Weighted clusters for the transverse-field Ising antiferromagnet on the J₁–J₂ square lattice, J = (1, 0.5), h = 0.6

Spins 1/2 with Pauli matrices X, Y, Z sit on the infinite J₁–J₂ square lattice. Its 2D cell has one site (A), and A(1,0) is A shifted by (1,0) cells. Each cell's four bonds form two symmetry classes:
class 1, J₁ = 1: A–A(1,0), A–A(0,1) (first neighbours, making a connected net)
class 2, J₂ = 0.5: A–A(1,1), A–A(1,−1) (second neighbours, making separate nets)
H = Σ J ZᵢZⱼ − h Σ Xᵢ counts each bond once, with h = 0.6. Bound the ground-state energy per site, e.

Bounds are rounded outwards (lower ones down, upper ones up), and a tiny safety margin can shift even round values. Unless stated otherwise, gaps and percentages come from the printed numbers.

Let z₁, z₂ be the means of ⟨ZZ⟩ over each class and x that of ⟨X⟩ over the sites. Then e = 2z₁ + z₂ − 0.6 x. A site's X term anticommutes with its half of its bonds, of norm 3. Their squares add, so e ≥ −√(0.6² + 3²) ≥ −3.0595.

Any state bounds e from above. These repeat a unit along the given cell vectors, perhaps with commuting or disjoint gates on top, so that interval arithmetic can evaluate them on the infinite lattice.
optimized unit | repeated by | e ≤
two unentangled spins | (1,1) (1,−1) | −1.09 + 10⁻⁶
two spins with 8 commuting gates exp(−iθSᶻSᶻ), one a bond, in local axes | (1,1) (1,−1) | −1.0946
one 16-site cluster | (4,0) (0,4) | −1.0932
one 16-site cluster joined by three 4-site gates | (4,0) (0,4) | −1.0943

For Anderson's cluster bound, spread one cell's total couplings, 2 for z₁, 1 for z₂ and −0.6 for x, over the matching terms in a cluster, to make an operator W. Averaged over its symmetry copies, ⟨W⟩ = e in the ground state, so e ≥ λ for its lowest eigenvalue λ. The weights can be tuned, and other terms added with weights that cancel over equivalent places, since neither changes that average. These are six of 50 clusters tried with tuned weights, each the best trade-off of bound and simplicity in its size range, except IV, picked as a weaker contrast:
I, a tetrahedron: A, A(1,0), A(0,−1), A(1,−1)
II, A with six of its eight neighbours: A, A(−1,0), A(1,0), A(0,1), A(0,−1), A(−1,1), A(−1,−1)
III, A with its eight neighbours: A, A(1,0), A(−1,0), A(0,1), A(0,−1), A(1,1), A(1,−1), A(−1,1), A(−1,−1)
IV, A with four of its eight neighbours and four further sites: A, A(1,0), A(−1,0), A(0,1), A(0,−1), A(2,0), A(−2,0), A(0,2), A(0,−2)
V, A with its eight neighbours and two further sites: A, A(−1,0), A(1,0), A(0,1), A(0,−1), A(−1,1), A(−1,−1), A(1,1), A(1,−1), A(0,2), A(0,−2)
VI, a tetrahedron with nine of its twelve neighbours: A, A(1,0), A(0,−1), A(1,−1), A(−1,−2), A(−1,−1), A(0,−2), A(−1,0), A(1,−2), A(0,1), A(2,−1), A(2,0), A(1,1)

The table has certified lower bounds on e, with the number of free weights in brackets. The gap is from a row's best bound to the best trial state's energy, relative to that energy's magnitude, 1.0946.
cluster | sites | bonds by class | equal weights | tuned weights | added pair terms | added three-site terms | gap | seconds
I | 4 | 4+2 | −1.2245 | none free | none free | none free | 12% | <0.1
II | 7 | 8+6 | −1.2822 | −1.1669 (10) | −1.1385 (31) | −1.1334 (127) | 3.5% | 0.9
III | 9 | 12+8 | −1.1742 | −1.1346 (4) | −1.1338 (11) | −1.1330 (47) | 3.5% | 2
IV | 9 | 8+4 | −2.1153 | −1.3468 (3) | −1.3094 (8) | −1.3054 (22) | 19% | 2
V | 11 | 14+12 | −1.3645 | −1.1310 (10) | −1.1132 (40) | not run | 1.7% | 4
VI | 13 | 18+15 | −1.2028 | −1.1173 (24) | not run | not run | 2.1% | 15
On V, tuned weights close 87% of the gap from −1.3645 and added pair terms 6.6%. The 7 sites of II beat the 9 of IV by 0.172.

Number the sites of V from 1 to 11. Each row's terms share its weight evenly.
for | terms | equal weight | mean in a ground state of that W | tuned weight
z₁ | 1–2, 1–3 | 2/7 | 0.949 | 0.532
z₁ | 1–4, 1–5 | 2/7 | −0.926 | 0.542
z₁ | 2–6, 2–7, 3–8, 3–9 | 4/7 | −0.926 | 0.433
z₁ | 4–6, 4–8, 5–7, 5–9 | 4/7 | 0.882 | 0.464
z₁ | 4–10, 5–11 | 2/7 | −0.926 | 0.029
z₂ | 1–6, 1–7, 1–8, 1–9 | 1/3 | −0.920 | 0.494
z₂ | 2–4, 2–5, 3–4, 3–5 | 1/3 | −0.916 | 0.484
z₂ | 6–10, 7–11, 8–10, 9–11 | 1/3 | −0.923 | 0.022
x | 1 | −3/55 | 0.197 | −0.214
x | 2, 3 | −6/55 | 0.208 | −0.131
x | 4, 5 | −6/55 | 0.328 | −0.156
x | 6, 7, 8, 9 | −12/55 | 0.327 | −0.097
x | 10, 11 | −6/55 | 0.195 | −0.002
Equal weights let z₁ be −0.926 on 2–6 but 0.949 on the equivalent 1–2. Tuning gives these two terms the weights 0.11 and 0.27, and both means become −0.316 in a mixture of the tuned W's lowest states. With these rounded weights, interval Cholesky factorization proves W ≥ −1.1310, so e ≥ −1.1310.

That optimum still tells apart operators that the lattice makes equivalent. Added terms equalize the sets (a), (b) and (c) in turn, each the best of up to four tried, using twelve of the 30 further free weights.
set | added terms | mean just before its turn | weight
(a) | Y₁Y₁₀, Y₁Y₁₁ | −0.008 | 0.053
(a) | Y₂Y₃ | −0.204 | −0.027
(a) | Y₄Y₅ | −0.138 | 0
(a) | Y₆Y₇, Y₈Y₉ | −0.164 | −0.01
(a) | Y₆Y₈, Y₇Y₉ | −0.223 | −0.016
(b) | X₁X₃, X₁X₂ | 0.371 | −0.009
(b) | X₁X₄, X₁X₅ | 0.352 | 0.007
(b) | X₂X₆, X₃X₈, X₂X₇, X₃X₉ | 0.381 | 0.036
(b) | X₄X₈, X₅X₉, X₄X₆, X₅X₇ | 0.391 | 0.003
(b) | X₄X₁₀, X₅X₁₁ | 0.250 | −0.037
(c) | Y₁Y₃, Y₁Y₂ | 0.198 | 0.025
(c) | Y₁Y₄, Y₁Y₅ | 0.188 | 0.002
(c) | Y₂Y₆, Y₃Y₈, Y₂Y₇, Y₃Y₉ | 0.179 | −0.014
(c) | Y₄Y₈, Y₅Y₉, Y₄Y₆, Y₅Y₇ | 0.187 | 0.015
(c) | Y₄Y₁₀, Y₅Y₁₁ | 0.110 | −0.028
The 13 earlier weights are now 0.527, 0.56, 0.423, 0.476, 0.014, 0.496, 0.487, 0.017, −0.209, −0.137, −0.147, −0.122, 0.015. With this rounding, W ≥ −1.1179, so e ≥ −1.1179, a gain of 0.0131. With unrounded weights, the three steps bring 63%, 28% and 9% of the gain. The table's −1.1132 comes from a separate certificate, with all 40 free weights tuned to seven decimals.

The best lower bound is the table's entry for V with added pair terms, whose certificate isn't printed. So −1.1132 ≤ e ≤ −1.0946, which is 0.0046 to 0.0232 below the unentangled state's −1.09. Diagonalizing 16 sites with periods (4,0) (0,4) gives an uncertified −1.1081.
uncertified mean | optimum of cluster V | best trial state | difference × coefficient in e
z₁ | −0.3535 | −0.8877 | −1.0684
z₂ | −0.1358 | 0.8799 | 1.0157
x | 0.4507 | 0.3319 | 0.0713
The last column adds up to 0.0186, which is cluster V's gap.

Retuning cluster V, without added terms, at other values of h gives these bounds, beside its uncertified means:
h | e ≥ | z₁ | z₂ | x
0 | −1.0001 | −0.40 | −0.20 | 0.00
0.2 | −1.0112 | −0.43 | −0.13 | 0.12
0.4 | −1.0514 | −0.37 | −0.19 | 0.29
0.8 | −1.2483 | −0.27 | −0.18 | 0.66
1 | −1.3907 | −0.24 | −0.16 | 0.76
1.4 | −1.7142 | −0.20 | −0.13 | 0.85
Used as a trial state at another h, the original ground state has energy e + (−x)(h − 0.6), which can't be below that row's bound. Since e ≤ −1.0946, h = 1 gives x ≤ (−1.3907 + 1.0946)/(−0.4) ≤ 0.741 and h = 0.4 gives x ≥ (−1.0514 + 1.0946)/0.2 ≥ 0.216.